Zero-energy scattering off a soft barrier

In three dimensions H = −∇² + V (ħ²/2m = 1), with V = 2 − 8r + 8r² for r < 1 and V = 0 beyond. The regular zero-energy solution with ℓ = 0 has the radial part 1 − a/r outside. Enclose a.

Bounds are rounded outwards (lower ones down, upper ones up). Gaps and percentages come from the rounded numbers as printed.

Write that part as f. Then f + Kf = 1, where K takes each rⁿ in Vf to (n + 3 − rⁿ⁺²)/((n + 2)(n + 3)). K is positive for the product (f, g) = ∫Vfg r²dr, and a = (1, (1 + K)⁻¹1). The Born terms are mₖ = (1, Kᵏ1).

m₀ = (1, 1) = 2/3 − 2 + 8/5 = 4/15. As K ≥ 0, a ≤ 4/15 < 0.2666667.

K1 = 1/3 − r²/3 + 2r³/3 − 2r⁴/5, so m₁ = (1, K1) = 2/9 − 2/3 + 2/5 + 2/3 − 44/35 + 16/15 − 16/45 = 8/105. Schwinger's a ≥ 2(1, g) − (g, (1 + K)g) with constant g gives a ≥ m₀²/(m₀ + m₁) = (4/15)²/(12/35) = 28/135 > 0.2074074.

m₂ = (K1, K1) = 2/27 − 2/9 + 4/45 + 4/9 − 254/315 + 22/45 + 56/135 − 232/225 + 2312/2475 − 104/225 + 32/325 = 4912/225225. The same step on m₀ − a = (1, K(1 + K)⁻¹1) gives a ≤ m₀ − m₁²/(m₁ + m₂) = 4/15 − (8/105)²/(22072/225225) < 0.2074320.

So 0.2074074 ≤ a ≤ 0.2074320, a gap of 0.012% of a itself. Numerically (uncertified) a ≈ 0.20743161. On the same scale the lower bound misses it by 0.012%, and the upper bounds 0.2666667 and 0.2074320 by 29% and 0.00019%. The partial sums of the Born series Σ(−1)ᵏmₖ are 0.267, 0.190 and 0.212.